Grand potential of free fermions on the triakis triangular lattice with two types of bond at T = 1

The infinite triakis triangular lattice has sites A, B and C in each cell (r₁,r₂). With a bare letter meaning cell 0, the bonds of type 1 are the translates of A–B, A–B(−1,0), A–B(0,−1), B–C, B–C(−1,0) and B–C(0,−1); those of type 2 are the translates of B–B(1,0), B–B(0,1) and B–B(1,−1). Spinless fermions hop with the one-particle matrix h, whose elements are −2 on type 1 and −1 on type 2, with site energies 0 on A, C and 2 on B measured from the chemical potential. With Boltzmann's constant 1, bound W = 1/3 − T ln 2 − Ω, where Ω is the grand potential per site.

Bounds are rounded outwards (lower ones down, upper ones up), and the gaps between them come from the printed numbers.

Over h's eigenvalues ε, Ω = ⟨ε⟩/2 − T⟨ln 2cosh(ε/2T)⟩. So W is the mean of g(x) = ln cosh((1/2)√x) over the spectrum of x = h². As a sum of T ln(1 + x/ν²) over Matsubara frequencies ν, g has derivatives of alternating sign. The absolute entries of h map the site weights (1, 2, 1) to (12, 28, 12), at most 14 times as much, so x ≤ 196.

Summing the squares in a row of hᵏ gives the diagonal of h²ᵏ.
At A and C, h²: 3×2² = 12; h⁴: 12² + 3×8² + 12×4² + 6×2² = 552; h⁶: 3×92² + 3×28² + 6×18² + 12×12² + 12×8² + 6×6² + 15×4² + 6×2² = 32664.
At B, h²: 7×2² + 6×1² = 34; h⁴: 34² + 6×6² + 6×4² + 18×2² + 6×1² = 1546; h⁶: 6×92² + 6×63² + 32² + 6×28² + 6×26² + 12×18² + 6×16² + 12×6² + 6×4² + 12×3² + 12×2² + 6×1² = 90496.

For k = 0, 1, …, the moments mₖ = ⟨xᵏ⟩ begin 1, 58/3, 2650/3, 155824/3, 11339098/3, 957948268/3, 88450695280/3. The means of (196 − x)xᵏ begin 530/3, 2906, 121192, 6400802, 421504980, 33102388416.

A Gauss, Radau or Lobatto rule replaces the spectrum by a few weighted nodes with the same moments up to order K, fixing none, one or both ends of x's range as nodes. The others are the roots of a polynomial that is orthogonal under the weight which vanishes at those ends. The rule integrates a Hermite interpolant of g, whose remainder has one sign, so rules with a node at 0 give lower bounds and the others upper bounds.
K = 1: Lobatto gives (265/294) g(0) + (29/294) g(196), so W ≥ 0.622.
   Gauss gives g(58/3), so W ≤ 1.518.
K = 2: Radau gives 0.5769 g(0) + 0.4231 g(1325/29), so W ≥ 1.137.
   Radau gives 0.98394 g(4359/265) + 0.01606 g(196) ≈ 1.3302 + 0.1013, so W ≤ 1.432.
K = 3: Lobatto gives 0.5458 g(0) + 0.45161 g(41.704) + 0.002548 g(196) ≈ 0 + 1.14589 + 0.01607, so W ≥ 1.161.
   Gauss, from the roots of 2293x² − 156886x + 1007646, gives 0.77514 g(7.1753) + 0.22486 g(61.244) ≈ 0.5524 + 0.7241, so W ≤ 1.277.
K = 4: Radau, from the roots of 167941x² − 20394507x + 480624227, gives 0.4883 g(0) + 0.4602 g(32.00) + 0.05152 g(89.44) ≈ 0 + 0.984 + 0.208, so W ≥ 1.192.
   Radau, from the roots of x² − 60.052x + 301.81, gives 0.7209 g(5.536) + 0.2782 g(54.52) + 0.0008956 g(196) ≈ 0.414 + 0.834 + 0.006, so W ≤ 1.254.

Gaps are relative to the last row's midpoint, W ≈ 1.20, and some odd K are skipped.
K | W ≥ | W ≤ | gap/W
5 | 1.194 | 1.213 | 1.6%
6 | 1.1998 | 1.2097 | 0.83%
7 | 1.2006 | 1.2052 | 0.38%
8 | 1.2022 | 1.2047 | 0.21%
10 | 1.20287 | 1.20348 | 0.051%
12 | 1.20300 | 1.20318 | 0.015%
14 | 1.203042 | 1.203084 | 0.0035%
16 | 1.203052 | 1.203065 | 0.0011%
18 | 1.2030553 | 1.2030587 | 0.00028%
20 | 1.20305608 | 1.20305695 | 7.3×10⁻⁵%
These rules and 20 exact moments took 0.3 s. The high-temperature series begins with about 2.4167 − 4.6007 + 18.035 − 99.601 ≈ −83.75, with growing terms. At K = 8, knowing only x ≤ 392 gives W ≤ 1.2049, and having no ceiling W ≤ 1.2052, which multiply the gap by 1.1 and 1.2.

Now reverse the hopping's sign on the B–B(0,1) bonds.
At A and C, h²: 3×2² = 12; h⁴: 12² + 3×8² + 12×4² + 6×2² = 552; h⁶: 2×100² + 76² + 2×28² + 2×26² + 16² + 5×12² + 2×10² + 8×8² + 2×6² + 23×4² + 12×2² = 30872.
At B, h²: 7×2² + 6×1² = 34; h⁴: 34² + 2×14² + 6×4² + 22×2² + 6×1² = 1738; h⁶: 120² + 4×100² + 2×87² + 2×76² + 4×55² + 6×28² + 4×26² + 4×18² + 2×14² + 2×12² + 4×10² + 4×6² + 10×4² + 12×3² + 24×2² + 6×1² = 103488.
The moments become 1, 58/3, 2842/3, 165232/3, 3454750, 225989796, …, first differing at m₂. With the same K for both models, it takes K = 5 to prove that this raises Ω, by W ≤ 1.186 against the old bound, W ≥ 1.194.